Which operators carry a lower bound: one C=O bond of methylglyoxal with its C2–O3 bond stretched to 1.60 Å

Methylglyoxal (C₃H₄O₂, SMILES CC(=O)C=O, with its heavy atoms numbered from the left), with its C2–O3 bond stretched from 1.20 to 1.60 Å. We keep 4 electrons in 4 localized RHF/6-31G orbitals, and freeze the other 34. Filled in the mean field: 1 = σ(C2–O3), 2 = π(C2–O3). Empty: 3 = π*(C2–O3), 4 = σ*(C2–O3).

Let a_p and b_p remove an up and a down electron from orbital p, and E_pq = a_p†a_q + b_p†b_q. Then H = Σ h_pq E_pq + ½ Σ (pq|rs) (E_pq E_rs − δ_qr E_ps) is defined by these rounded integrals, with h_pq = h_qp and (pq|rs) = (qp|rs) = (rs|pq). Any others are set to zero. That can drop small repulsion integrals, apart from their mean field, which we add to h. With that and the rounding, this H is only a model of the active space. Energies are in millihartree.
h11 = −2422, h22 = −2003, h33 = −1572, h44 = −1777, h13 = 2, h14 = 229, h23 = 202, h24 = 2
(11|11) = 667, (11|22) = 519, (11|33) = 489, (11|44) = 636, (22|22) = 570, (22|33) = 427, (22|44) = 535, (33|33) = 532, (33|44) = 494, (44|44) = 653
(12|12) = 39, (13|13) = 27, (14|14) = 192, (23|23) = 131, (24|24) = 25, (34|34) = 32
(11|14) = −22, (11|23) = −34, (22|14) = −109, (22|23) = −126, (33|14) = 59, (33|23) = 47, (44|14) = −56, (44|23) = −56
(12|13) = 9, (12|14) = 2, (12|23) = 2, (12|24) = −11, (12|34) = 29, (13|24) = 20, (13|34) = 18, (14|23) = 127

E₀ is the lowest energy of this finite-basis H for 4 electrons with total spin 0. ⟨H⟩ is linear in the moments γ_pq = ⟨E_pq⟩ and Γ(pq|rs) = ⟨E_pq E_rs⟩ − δ_qr γ_ps, the spin-free one- and two-electron reduced density matrices (RDMs). As H is real, we can take the state to be real, with γ_pq = γ_qp and Γ(pq|rs) = Γ(rs|pq) = Γ(qp|sr). Minimizing ⟨H⟩ over all values of the moments that meet a chosen set of necessary conditions is a semidefinite program, and gives a lower bound (the variational 2-RDM method, or bootstrap).

Our operators are the excitations E_pq, the triplet excitations M_pq = √6 b_p†a_q, the singlet pairs S_pq = b_q a_p + b_p a_q, the triplet pairs T_pq = √6 a_q a_p, the hole pairs S† and T†, and c_p = √2 a_p and c†. The square roots only clear fractions. Averaging a state over all directions of its spin leaves γ and Γ unchanged, so we always do so, for trial states too. Then γ and Γ determine the averages of our operators' products. Normal ordering gives
⟨E_pq†E_rs⟩ = δ_pr γ_qs + Γ(qp|rs)
⟨M_pq†M_rs⟩ = 3δ_pr γ_qs − Γ(qp|rs) − 2Γ(qs|rp)
⟨S_pq†S_rs⟩ = Γ(pr|qs) + Γ(ps|qr)
⟨T_pq†T_rs⟩ = Γ(pr|qs) − Γ(ps|qr)
For holes, add 2δ_pq w_rs + 2δ_rs w_pq − δ_ps w_rq − δ_rq w_ps to each Γ(pq|rs), where w = δ − γ.

The N-representability conditions that we impose are:
- Sum rules, two for the number of electrons and one for the total spin: R = Σ γ_pp − 4, R_pq = Σ_r Γ(pq|rr) − 3γ_pq and V_pq = Σ_r Γ(pr|rq) are zero.
- Box bounds: 0 ≤ γ_pp ≤ 2, 0 ≤ Γ(pp|qq) ≤ 4, and any other γ is within ±1 and Γ within ±2.
- ⟨A†A⟩ ≥ 0 for each single operator A above.
- The square O†O has ⟨O†O⟩ ≥ 0 for every real combination O of the operators in a chosen basis, so that their moment matrix ⟨A†B⟩ is positive semidefinite. It has a block for each type of operator, and the constant 1 counts as type E. Complete blocks give the P (S, T), Q (S†, T†) and G (E, M) conditions.

This H is small enough to diagonalize, so we do that first. To make a trial state, we take the main kets of the exact lowest state, and optimize and round their amplitudes. This trial state, which we don't normalize, gives an upper bound. In its kets, pq creates the singlet pair a_p†b_q† + a_q†b_p†, and pp creates a_p†b_p†.
ψ = 100|11 22⟩ − 21|11 33⟩ + 15|11 23⟩ − 11|22 44⟩ − 7|14 23⟩ − 5|14 22⟩ + 4|12 34⟩ + 4|33 44⟩ + 3|14 33⟩
Its energy is U ≈ −5708.196, and its correlation energy, counted from its first ket, is 93. The orbitals hold 1.94, 1.85, 0.15 and 0.06 electrons. By the gap we mean U minus the lower bound, and by a gain or loss a rise or fall of the lower bound. We also use E₀ to judge our progress and decide when to stop.

We start with all 73 operators in the basis. The bound is then −5713.79, and the gap is 5.59. Adding the T1 and T2 conditions as well, ⟨O†O + OO†⟩ ≥ 0 for every cubic O, would leave 1.772. The question is which of our operators the bound needs, if we let the gap grow to a limit of about 24. Choices are made before rounding, and ties or very near ties are broken arbitrarily. Gains, losses and computed bounds follow from the rounded gaps, so a very small gain or loss shows as zero. Moments, matrix entries, weights and other diagnostics are each rounded from unrounded values, so they can disagree in the last digits, or show as zero when small. Numbers are computed in floating point unless they are called proved. Proved bounds are rounded outwards, and the windows between them come from the printed numbers, as do percentages. By the minimizer we mean the optimal moments, taken near their analytic centre if they aren't unique.

Leaving aside the smallest blocks:
block | operators | gap without it | gap with no other block
E | 17 | 257.4 | 55.2
M | 16 | 8.62 | 427
S | 10 | 6.52 | 1606
S† | 10 | 7.13 | 1567
T | 6 | 5.59 | 4131
T† | 6 | 5.59 | 4131

The dual solution is a certificate: it writes ⟨H⟩ as the bound plus nonnegative terms, such as weighted squares. A term's slack is its value in ψ, so the slacks add up to the gap and show where the bound, or ψ, falls short. In a tight certificate, an operator's square can therefore have a large weight only if the operator nearly annihilates ψ. A certificate's split into squares isn't unique, so squares that we quote in different places can come from different splits.

These are some of the certificate's main squares:
weight | operator | slack
372 | E14 + 0.35 E23 − 0.24 E22 + 0.46 + … | 2.0
90 | E12 + 0.66 E43 + 0.3 E13 − 0.15 E42 + … | 0.2
83 | E23 + 0.57 E33 + 0.21 E32 − 0.66 + … | 0.9
36 | E33 + E22 − 0.03 E34 − 2 + … | 0.0005
27 | M23 + 0.66 M14 + 0.5 M22 + 0.37 M11 + … | 0.3
Since E14 takes an electron from the nearly empty σ*(C2–O3), it nearly annihilates ψ, and its square averages to only 0.092 there.
Since E12 puts an electron into the nearly full σ(C2–O3), it nearly annihilates ψ, and its square averages to only 0.065 there.
The sum E22 + E33 counts the electrons in π(C2–O3) and π*(C2–O3) together, and that number fluctuates much less than its parts: its variance is 0 in ψ, against 0.21 for E33 alone.

Losses from leaving out sum rules instead: the R_pp → 0.00; the other R_pq → 0.00; the spin rules → 0.62; all but R → 0.63.

We first remove the whole of blocks T†, c and c†, which leaves a gap of 5.59. We then try removing each operator in turn, and drop E11, M12, M13, M21, M24, M31, M33, M34, M42, M43, M44, S12, S13, S14, S24, S34, T12, T13, T24 and T34, which add little. That leaves a gap of 5.67. From here we remove one operator at a time. Removing an operator is like adding an infinite ε to its diagonal entry in the moment matrix. As ε grows, the bound falls at the rate Z, the operator's diagonal entry in the certificate's Gram matrix. But Z shrinks as other operators take over, at first over the range r = −Z/(dZ/dε). So Zr is a rough guide to the loss. It is usually too low, and far too low if the others can't take over fully. One extra solve gives Z and r for every operator, from the interior-point solver's Hessian on the central path at a barrier weight of gap/200. The first time, we try every removal by solving again. After that we try the four with the least Zr, five at random, and those that lost least when last tried. We take the one that loses least, and the tables show it with a random sample of the others that we tried.

With 39 operators left, the gap is 5.67. We try 39 removals, and show 8.
operator | Z | r | Zr | loss
1 | 215 | 0.0052 | 1.1 | 2.15
E12 | 60 | 0.010 | 0.60 | 0.40
E43 | 29 | 0.019 | 0.55 | 0.67
M14 | 24 | 0.018 | 0.43 | 2.04
S23 | 2.3 | 0.017 | 0.039 | 0.08
S11† | 51 | 0.043 | 2.2 | 2.76
S34† | 0.60 | 0.67 | 0.40 | 0.71
T14 | 32 | 0.025 | 0.80 | 1.01
We remove S23, which takes a singlet pair from π(C2–O3) and π*(C2–O3).
The new minimizer has Γ(24|34) = −0.011 (0.000 in ψ; coefficient 0 in ⟨H⟩) and Γ(23|33) = −0.076 (−0.064 in ψ; coefficient 94 in ⟨H⟩, counting every term with this moment). For A = S44, B = S23, C = S33 and D = S11,
⟨A†A⟩ = 2Γ(44|44) = 0.0668
⟨A†B⟩ = 2Γ(24|34) = −0.0219, ⟨B†B⟩ = Γ(22|33) + Γ(23|32) = 0.1317
⟨A†C⟩ = 2Γ(34|34) = 0.0132, ⟨B†C⟩ = 2Γ(23|33) = −0.1525, ⟨C†C⟩ = 2Γ(33|33) = 0.198
⟨A†D⟩ = 2Γ(14|14) = −0.467, ⟨B†D⟩ = 2Γ(12|13) = 0.007, ⟨C†D⟩ = 2Γ(13|13) = −0.052, ⟨D†D⟩ = 2Γ(11|11) = 3.78
So O = A + 0.8B + 0.6C + 0.13D has ⟨O†O⟩ = −0.0074, against 0.027 in ψ.

With 38 operators left, the gap is 5.75. We try 10 removals, and show 6.
operator | Z | r | Zr | loss
E44 | 10 | 0.090 | 0.90 | 1.96
M11 | 4.2 | 0.061 | 0.26 | 0.42
S13† | 3.3 | 0.025 | 0.083 | 0.10
S22† | 30 | 0.032 | 1.0 | 1.67
S24† | 2.0 | 0.061 | 0.12 | 0.17
T23 | 46 | 0.020 | 0.92 | 0.96
We remove S13†, which puts a singlet pair into σ(C2–O3) and π*(C2–O3).
The new minimizer has Γ(11|22) = 3.57 (3.61 in ψ). For A = S12†, B = S13†, C = S24† and D = S34†,
⟨A†A⟩ = 2 − γ11 − γ22 + Γ(11|22) + Γ(12|21) = 0.0514
⟨A†B⟩ = −γ23 + Γ(11|23) + Γ(12|31) = −0.0207, ⟨B†B⟩ = 2 − γ11 − γ33 + Γ(11|33) + Γ(13|31) = 0.030
⟨A†C⟩ = −γ14 + Γ(12|24) + Γ(14|22) = 0.0508, ⟨B†C⟩ = Γ(12|34) + Γ(14|32) = 0.007, ⟨C†C⟩ = 2 − γ22 − γ44 + Γ(22|44) + Γ(24|42) = 0.127
⟨A†D⟩ = Γ(13|24) + Γ(14|23) = −0.294, ⟨B†D⟩ = −γ14 + Γ(13|34) + Γ(14|33) = 0.074, ⟨C†D⟩ = −γ23 + Γ(23|44) + Γ(24|43) = −0.194, ⟨D†D⟩ = 2 − γ33 − γ44 + Γ(33|44) + Γ(34|43) = 1.81
So O = A + 0.4B − 0.2C + 0.12D has ⟨O†O⟩ = −0.0048, against 0.0044 in ψ.

With 37 operators left, the gap is 5.85. We try 11 removals, and show 7.
operator | Z | r | Zr | loss
E21 | 16 | 0.016 | 0.26 | 0.82
E31 | 0.89 | 0.33 | 0.29 | 0.66
E33 | 58 | 0.027 | 1.6 | 5.22
E42 | 1.5 | 0.37 | 0.56 | 0.42
M11 | 3.2 | 0.068 | 0.22 | 0.35
M23 | 16 | 0.042 | 0.67 | 3.05
S24† | 1.6 | 0.069 | 0.11 | 0.14
We remove S24†, which puts a singlet pair into π(C2–O3) and σ*(C2–O3). That makes the constant matter more: its loss rises from 3.49 to 5.16.
The new minimizer has Γ(11|22) = 3.56 (3.61 in ψ). For A = S12†, B = S24† and C = S34†,
⟨A†A⟩ = 2 − γ11 − γ22 + Γ(11|22) + Γ(12|21) = 0.0471
⟨A†B⟩ = −γ14 + Γ(12|24) + Γ(14|22) = 0.057, ⟨B†B⟩ = 2 − γ22 − γ44 + Γ(22|44) + Γ(24|42) = 0.13
⟨A†C⟩ = Γ(13|24) + Γ(14|23) = −0.291, ⟨B†C⟩ = −γ23 + Γ(23|44) + Γ(24|43) = −0.19, ⟨C†C⟩ = 2 − γ33 − γ44 + Γ(33|44) + Γ(34|43) = 1.80
So O = A − 0.2B + 0.14C has ⟨O†O⟩ = −0.0061, against 0.0022 in ψ.

With 36 operators left, the gap is 5.99. We try 12 removals, and show 9.
operator | Z | r | Zr | loss
E12 | 67 | 0.017 | 1.1 | 0.64
E21 | 16 | 0.017 | 0.27 | 0.86
E42 | 1.6 | 0.43 | 0.69 | 0.50
M11 | 3.2 | 0.071 | 0.23 | 0.36
M32 | 0.57 | 1.2 | 0.68 | 1.70
S22 | 0.59 | 0.76 | 0.45 | 1.11
S11† | 49 | 0.046 | 2.3 | 2.71
S14† | 4.4 | 0.085 | 0.37 | 0.57
S23† | 14 | 0.044 | 0.62 | 0.77
We remove M11, which flips the spin in σ(C2–O3). That makes E33 matter more: its loss rises from 5.22 to 11.82.

With 35 operators left, the gap is 6.35. We try 11 removals, and show 8.
operator | Z | r | Zr | loss
E31 | 0.87 | 0.32 | 0.28 | 0.68
E34 | 28 | 0.0092 | 0.26 | 4.15
E42 | 1.9 | 0.51 | 1.0 | 0.65
E43 | 36 | 0.037 | 1.3 | 0.76
M41 | 0.69 | 2.1 | 1.4 | 3.55
S33 | 6.5 | 0.047 | 0.31 | 0.99
S12† | 18 | 0.071 | 1.3 | 0.62
S14† | 5.3 | 0.079 | 0.42 | 0.67
We remove S12†, which puts a singlet pair into σ(C2–O3) and π(C2–O3).
The new minimizer has Γ(11|22) = 3.52 (3.61 in ψ). For A = S12† and B = S34†,
⟨A†A⟩ = 2 − γ11 − γ22 + Γ(11|22) + Γ(12|21) = 0.015
⟨A†B⟩ = Γ(13|24) + Γ(14|23) = −0.31, ⟨B†B⟩ = 2 − γ33 − γ44 + Γ(33|44) + Γ(34|43) = 1.76
So O = A + 0.2B has ⟨O†O⟩ = −0.039, against 0.011 in ψ.

Next we remove these, with the gap after each: S34† → 6.97; S14† → 7.60.

With 32 operators left, the gap is 7.60. We try 11 removals, and show 8.
operator | Z | r | Zr | loss
E21 | 11 | 0.026 | 0.29 | 0.74
E34 | 26 | 0.014 | 0.36 | 9.43
E44 | 3.1 | 0.51 | 1.6 | 217.6
M22 | 4.2 | 0.078 | 0.33 | 0.81
M23 | 18 | 0.065 | 1.2 | 6.15
S33 | 5.0 | 0.054 | 0.27 | 0.78
S44 | 22 | 0.040 | 0.88 | 0.86
S23† | 16 | 0.058 | 0.93 | 0.45
We remove S23†, which puts a singlet pair into π(C2–O3) and π*(C2–O3). That makes E22 matter more: its loss rises from 10.22 to 19.62.
The new minimizer has Γ(12|13) = 0.022 (0.000 in ψ; coefficient 18 in ⟨H⟩) and Γ(22|23) = 0.299 (0.277 in ψ; coefficient −252 in ⟨H⟩). For A = S23†, B = S11†, C = S22† and D = S44†,
⟨A†A⟩ = 2 − γ22 − γ33 + Γ(22|33) + Γ(23|32) = 0.139
⟨A†B⟩ = 2Γ(12|13) = 0.044, ⟨B†B⟩ = 4 − 4γ11 + 2Γ(11|11) = 0.062
⟨A†C⟩ = −2γ23 + 2Γ(22|23) = 0.174, ⟨B†C⟩ = 2Γ(12|12) = 0.037, ⟨C†C⟩ = 4 − 4γ22 + 2Γ(22|22) = 0.193
⟨A†D⟩ = 2Γ(24|34) = −0.07, ⟨B†D⟩ = 2Γ(14|14) = −0.47, ⟨C†D⟩ = 2Γ(24|24) = −0.16, ⟨D†D⟩ = 4 − 4γ44 + 2Γ(44|44) = 3.76
So O = A − 0.9B − 0.7C − 0.1D has ⟨O†O⟩ = −0.048, against 0.038 in ψ.

With 31 operators left, the gap is 8.05. We try 10 removals, and show 9.
operator | Z | r | Zr | loss
E14 | 364 | 1.7 | 619 | 411
E21 | 19 | 0.037 | 0.70 | 2.47
E31 | 1.5 | 0.61 | 0.92 | 1.48
E33 | 76 | 0.058 | 4.4 | 117.1
S11 | 0.59 | 1.7 | 1.0 | 1.47
S33 | 4.1 | 0.11 | 0.45 | 0.98
S22† | 3.1 | 0.034 | 0.11 | 0.65
S33† | 0.29 | 0.85 | 0.25 | 0.79
T14 | 18 | 0.039 | 0.70 | 0.79
We remove S22†, which puts a singlet pair into π(C2–O3). That makes E22 matter more: its loss rises from 19.62 to 31.7.
The new minimizer has Γ(24|24) = −0.13 (0.00 in ψ; coefficient 25 in ⟨H⟩) and Γ(13|13) = −0.08 (0.00 in ψ; coefficient 27 in ⟨H⟩). For A = S11†, B = S22†, C = S33† and D = S44†,
⟨A†A⟩ = 4 − 4γ11 + 2Γ(11|11) = 0.07
⟨A†B⟩ = 2Γ(12|12) = −0.027, ⟨B†B⟩ = 4 − 4γ22 + 2Γ(22|22) = 0.19
⟨A†C⟩ = 2Γ(13|13) = −0.15, ⟨B†C⟩ = 2Γ(23|23) = −0.77, ⟨C†C⟩ = 4 − 4γ33 + 2Γ(33|33) = 3.52
⟨A†D⟩ = 2Γ(14|14) = −0.48, ⟨B†D⟩ = 2Γ(24|24) = −0.25, ⟨C†D⟩ = 2Γ(34|34) = 0.07, ⟨D†D⟩ = 4 − 4γ44 + 2Γ(44|44) = 3.77
So O = A + 0.9B + 0.2C + 0.2D has ⟨O†O⟩ = −0.15, against 0.038 in ψ.

With 30 operators left, the gap is 8.70. We try 10 removals, and show 8.
operator | Z | r | Zr | loss
1 | 318 | 0.017 | 5.4 | 25.9
E34 | 73 | 0.045 | 3.3 | 9.55
E42 | 1.3 | 0.71 | 0.92 | 1.64
S22 | 0.80 | 1.7 | 1.4 | 2.95
S33 | 4.9 | 0.081 | 0.40 | 1.41
S44† | 0.71 | 2.0 | 1.4 | 1.66
T14 | 7.0 | 0.026 | 0.18 | 0.23
T23 | 17 | 0.016 | 0.27 | 0.23
We remove T14, which takes a triplet pair from σ(C2–O3) and σ*(C2–O3).
The new minimizer has Γ(12|43) = −0.033 (0.000 in ψ; coefficient 58 in ⟨H⟩), Γ(11|44) = 0.044, Γ(13|42) = −0.007, Γ(14|41) = 0.026, Γ(22|33) = 0.068 and Γ(23|32) = 0.066. For O = T23 + 0.8 T14,
⟨O†O⟩ = [Γ(22|33) − Γ(23|32)] + 0.64[Γ(11|44) − Γ(14|41)] + 1.6[Γ(12|43) − Γ(13|42)] = 0.002 + 0.012 − 0.042 = −0.028, against 0.014 in ψ.

Next we remove T23, which leaves a gap of 8.93.

With 28 operators left, the gap is 8.93. We try 10 removals, and show 5.
operator | Z | r | Zr | loss
E13 | 100 | 0.054 | 5.4 | 70.8
E22 | 106 | 0.071 | 7.5 | 31.5
S11 | 0.60 | 1.8 | 1.1 | 1.74
S33 | 3.3 | 0.057 | 0.19 | 1.70
S33† | 0.11 | 2.7 | 0.30 | 0.39
We remove S33†, which puts a singlet pair into π*(C2–O3). That makes E31 matter more: its loss rises from 3.70 to 7.72.
The new minimizer has Γ(11|11) = 1.880 (1.899 in ψ) and Γ(13|13) = −0.12 (0.00 in ψ; coefficient 27 in ⟨H⟩). For A = S11†, B = S44† and C = S33†,
⟨A†A⟩ = 4 − 4γ11 + 2Γ(11|11) = 0.064
⟨A†B⟩ = 2Γ(14|14) = −0.489, ⟨B†B⟩ = 4 − 4γ44 + 2Γ(44|44) = 3.76
⟨A†C⟩ = 2Γ(13|13) = −0.24, ⟨B†C⟩ = 2Γ(34|34) = 0.09, ⟨C†C⟩ = 4 − 4γ33 + 2Γ(33|33) = 3.52
So O = A + 0.13B + 0.07C has ⟨O†O⟩ = −0.014, against 0.022 in ψ.

Next we remove E43, which leaves a gap of 10.46.

With 26 operators left, the gap is 10.46. We try 11 removals, and show 6.
operator | Z | r | Zr | loss
E42 | 0.44 | 1.2 | 0.53 | 0.97
M32 | 0.87 | 3.3 | 2.9 | 5.29
S11 | 0.72 | 1.9 | 1.4 | 2.47
S33 | 6.2 | 0.056 | 0.35 | 65.8
S44 | 31 | 0.15 | 4.7 | 70.0
S11† | 41 | 0.11 | 4.5 | 1.14
We remove E42, which moves an electron from π(C2–O3) to σ*(C2–O3).
The new minimizer has Γ(24|24) = −0.21 (0.00 in ψ; coefficient 25 in ⟨H⟩), Γ(12|42) = 0.026 (0.000 in ψ; coefficient −22 in ⟨H⟩), Γ(24|42) = −0.075 (−0.056 in ψ; coefficient 25 in ⟨H⟩), γ22 = 1.82, γ44 = 0.086, Γ(12|21) = −1.74 and Γ(12|24) = 0.12. For O = E24 − 0.4 E12 + 0.1 E42,
⟨O†O⟩ = [γ44 + Γ(24|42)] + 0.16[γ22 + Γ(12|21)] + 0.01[γ22 + Γ(24|42)] − 0.8Γ(12|42) + 0.2Γ(24|24) − 0.08Γ(12|24) = 0.011 + 0.013 + 0.017 − 0.021 − 0.042 − 0.010 = −0.032, against 0.025 in ψ.

With 25 operators left, the gap is 11.43. We try 10 removals, and show 6.
operator | Z | r | Zr | loss
E13 | 111 | 0.094 | 10 | 161.7
E21 | 48 | 0.39 | 19 | 71.1
E23 | 128 | 1.4 | 179 | 355
E33 | 102 | 0.071 | 7.2 | 208.8
E44 | 5.0 | 0.15 | 0.75 | 217.9
S11† | 39 | 0.15 | 5.9 | 1.57
We remove S11†, which puts a singlet pair into σ(C2–O3).
The new minimizer has Γ(11|11) = 1.856 (1.90 in ψ), γ11 = 1.925, γ44 = 0.09, Γ(14|14) = −0.25 and Γ(44|44) = 0.07. For O = S11† + 0.1 S44†,
⟨O†O⟩ = [4 − 4γ11 + 2Γ(11|11)] + 0.01[4 − 4γ44 + 2Γ(44|44)] + 0.4Γ(14|14) = 0.012 + 0.038 − 0.100 = −0.050, against 0.0032 in ψ.

Next we remove S44†, which leaves a gap of 13.00.

With 23 operators left, the gap is 13.00. We try 10 removals, and show 6.
operator | Z | r | Zr | loss
E22 | 137 | 0.13 | 18 | 108.6
E24 | 33 | 0.059 | 1.9 | 123.9
E41 | 15 | 2.5 | 38 | 71.1
E44 | 15 | 0.12 | 1.8 | 219.6
M41 | 1.1 | 3.9 | 4.3 | 7.59
S11 | 0.80 | 1.9 | 1.5 | 2.86
We remove S11, which takes a singlet pair from σ(C2–O3).
The new minimizer has Γ(24|24) = −0.36 (0.00 in ψ; coefficient 25 in ⟨H⟩), Γ(11|11) = 1.86, Γ(12|12) = −0.01, Γ(14|14) = −0.27, Γ(22|22) = 1.76 and Γ(44|44) = 0.072. For O = S44 + 0.2 S22 + 0.1 S11,
⟨O†O⟩ = 2Γ(44|44) + 0.08Γ(22|22) + 0.02Γ(11|11) + 0.8Γ(24|24) + 0.4Γ(14|14) + 0.08Γ(12|12) = 0.144 + 0.141 + 0.037 − 0.288 − 0.108 − 0.001 = −0.075, against 0.15 in ψ.

Next we remove M22, which leaves a gap of 21.69.

Every removal that we try now would take the gap past our limit, so we stop. A check of all the removals shows that the cheapest, of M23, would raise it to 27.01. We end with these 21 operators, for which the bound is −5729.89 and the gap is 21.69:
Block E: all but E11, E42 and E43
Block M: M14, M23, M32, M41
Block S: S22, S33, S44

Losses don't add. Two operators that can stand in for each other lose more together than the sum, and two that need each other lose less. We try a random 40 of the 161 pairs that share an orbital or a block. These are the three that lose most relative to the sum, the two that lose least, and three more at random:
A | B | without A | without B | without both
1 | E33 | 223.1 | 273.6 | 1313
E21 | E44 | 99.2 | 221.7 | 323
E22 | E33 | 347 | 273.6 | 1386
E23 | E31 | 546 | 55.1 | 636
E23 | E32 | 546 | 315 | 1634
E32 | E34 | 315 | 207.4 | 527
S22 | S44 | 47.3 | 108.5 | 109.5
S33 | S44 | 67.3 | 108.5 | 109.5

For comparison, a greedy search upwards from an empty basis picks these, with the gap after each: E14, E23, E32 and E33 → 2029; E41 → 1657; E22 → 1353; E11 → 1059; M12, M13, M21 and M34 → 684; M24 → 467; M31 → 326; M43 → 239.1; M42 → 171.2; E12 → 135.3; E43 → 101.0; E13 → 78.2; E42 → 66.5; E34 → 55.1; E24 → 51.9.

For a proof in whole numbers, we take the conditions that we chose, and leave out operators or split blocks wherever that loses little. We then search for whole numbers near their sum-of-squares certificate for 4⟨H⟩, by lattice reduction and simulated annealing, having found nothing good enough for 2⟨H⟩. Each Gram matrix Z below is given by its lower triangle. It is positive semidefinite, since in Gaussian elimination no pivot is negative, and a zero pivot has only zeros beside it, and so Σ Z_AB ⟨A†B⟩ ≥ 0.

1: 1647
E14: 510 1449
E23: 381 497 571
E33: −587 262 245 536
E22: −847 −264 −255 262 445
E34: 3 −4 0 −1 0 418
E13: −5 −1 0 1 4 72 274
E24: 1 0 −1 0 0 7 80 272
E21: 11 7 1 −4 −4 244 19 −53 161
E32: 179 322 206 86 −106 0 0 0 2 95
E41: 129 276 152 71 −75 0 0 0 1 75 61
E12: −7 7 6 4 4 116 9 −44 78 3 1 60
E44: −167 −112 −57 36 86 −1 3 0 1 −31 −24 −1 27
E31: 1 0 0 −1 0 63 54 12 34 0 0 17 1 17
Pivots: 1647, 1291, 372, 5.4, 0.18, 403, 250, 247, 5.4, 0.42, 0.18, 5.0, 2.9, 0.12

M14: 217
M23: 60 22
M41: −36 −10 6
M32: −24 −8 4 3
Pivots: 217, 5.4, 0.03, 0

S44: 81
S33: 32 43
S22: 25 16 9
Pivots: 81, 30, 0.05

Single squares, with |O|² = O†O: 281|T23|²
Sum rules: −5318 R + 1540 R11 − 8 R13 − 194 R14 + 536 R22 − 272 R23 + 416 R33 + 1430 R44 − 206 V11 + 8 V13 + 18 V14 + 141 V22 − 14 V23 + 23 V33 + 2 V34 − 313 V44
Subtract the averages of all these from 4⟨H⟩. For example, these coefficients of 4⟨H⟩ split as follows:
γ14: 1832 = 1250 (E) + 582 (sum rules)
γ23: 1616 = 800 (E) + 816 (sum rules)
Γ(11|23): −272 = −272 (sum rules)
Γ(12|21): 156 = 221 (E) − 65 (sum rules)
Γ(14|14): 768 = 552 (E) + 216 (M)
Γ(14|22): −872 = −678 (E) − 194 (sum rules)
Γ(14|23): 1016 = 948 (E) + 68 (M)
Γ(14|32): 1016 = 1144 (E) − 128 (M)
Γ(22|23): −1008 = −722 (E) − 286 (sum rules)
Γ(23|23): 524 = 412 (E) + 48 (M) + 64 (S)
The remainder is −22919 − 7γ11 − γ22 + 5γ33 + 17γ44 + 20Γ(11|44) + Γ(22|33) + 2Γ(22|44) + 3Γ(33|33) + 58Γ(33|44), which by the box bounds is at least −22935.
So E₀ ≥ −22935/4. The computed bound was −5729.89, so this shorter proof gives up 3.86.

With the trial state, we have proved −5733.75 ≤ E₀ ≤ −5708.19, a window of 25.56, or 27% of ψ's correlation energy. Our earlier diagonalization gave E₀ ≈ −5709.41, so the lower bound is off by 24.34 and the upper by 1.22.